Two bosons in a lattice of three wells, in one dimension

Two bosons (ħ = m = 1) move in the continuum between hard walls at x = ±6, in the potential v(x) = −cos(πx/2). They have the Rydberg-dressed repulsion w(r) = 2/[1 + r⁶]. E is the lowest level, and E′ the second level.

Bounds, including those on one-particle levels, are rounded outwards (lower ones down, upper ones up). Gaps come from the printed numbers.

The lowest one-particle levels are:
orbital | free wavenumber | energy to first order in v | certified at least
1 | (1/12)π | 0.0343 + 0 | −0.3173
2 | (1/6)π | 0.1371 + 0 | −0.2897
3 | (1/4)π | 0.3084 − 0.5000 | −0.2744
Dropping w gives E ≥ −2 × 0.3173 = −0.6346.

A preliminary trial state gives E ≤ −0.6. Bazley's inequality w ≥ P[P(w + c)⁻¹P]⁻¹P − c holds for any projection P and shift c > 0. If P keeps the orbital products with energy under the cutoff −0.6 + c, all others stay at or above −0.6, and a finite matrix gives the bound. For the orbitals (1,1) alone, ⟨w⟩ ≈ 0.708 would become 1/0.7373 − 1 ≈ 0.356 at c = 1. The cutoff 0.4 keeps six states and gives −0.605. The final trial state's main configurations in the first eight orbitals have these uncertified weights.
orbitals | energy | in that matrix's lowest state | in the final trial state
(1,1) | −2 × 0.3173 = −0.6346 | 0.4815 | 0.4764
(1,3) | −0.3173 − 0.2744 = −0.5917 | 0.2925 | 0.2948
(2,2) | −2 × 0.2897 = −0.5794 | 0.1759 | 0.1809
(3,3) | −2 × 0.2744 = −0.5488 | 0.0501 | 0.0477
all others | – | under 0.0005 | 0.0002

Rayleigh–Ritz gives upper bounds, and gaps are relative to w's effect, 0.0303.
c | cutoff | states | lower | upper | gap | time
1 | 0.4 | 6 | −0.6048 | −0.6034 | 4.6% | 30 ms
3 | 2.4 | 27 | −0.60439 | −0.60427 | 0.40% | 40 ms
10 | 9.4 | 104 | −0.604355 | −0.604342 | 0.043% | 50 ms
At the fixed cutoff 2.4, c = 0.15 gives −0.604859, c = 1.5 gives −0.604461, c = 3 gives −0.604390 and c = 3.3 gives only the omitted states' 2.4 − 3.3 = −0.9. Altogether −0.604355 ≤ E ≤ −0.604342.

The same method encloses the other states.
state | bound without w | main orbitals and weight | lower | upper | minus E
second level | −0.6070 | (1,2), 69% | −0.587576 | −0.587557 | [0.016766, 0.016798]
third level | −0.5917 | (3,3), 59% | −0.5624000 | −0.5623910 | [0.0419420, 0.0419640]

Other repulsions give:
w | E | E′ − E
0.2/[1 + r⁶] | [−0.61176, −0.61175] | [0.01711, 0.01713]
0.5/[1 + r⁶] | [−0.60811, −0.60810] | [0.01589, 0.01592]
1/[1 + r⁶] | [−0.60622, −0.60621] | [0.01598, 0.01600]
3/[1 + r⁶] | [−0.60309, −0.60307] | [0.01757, 0.01761]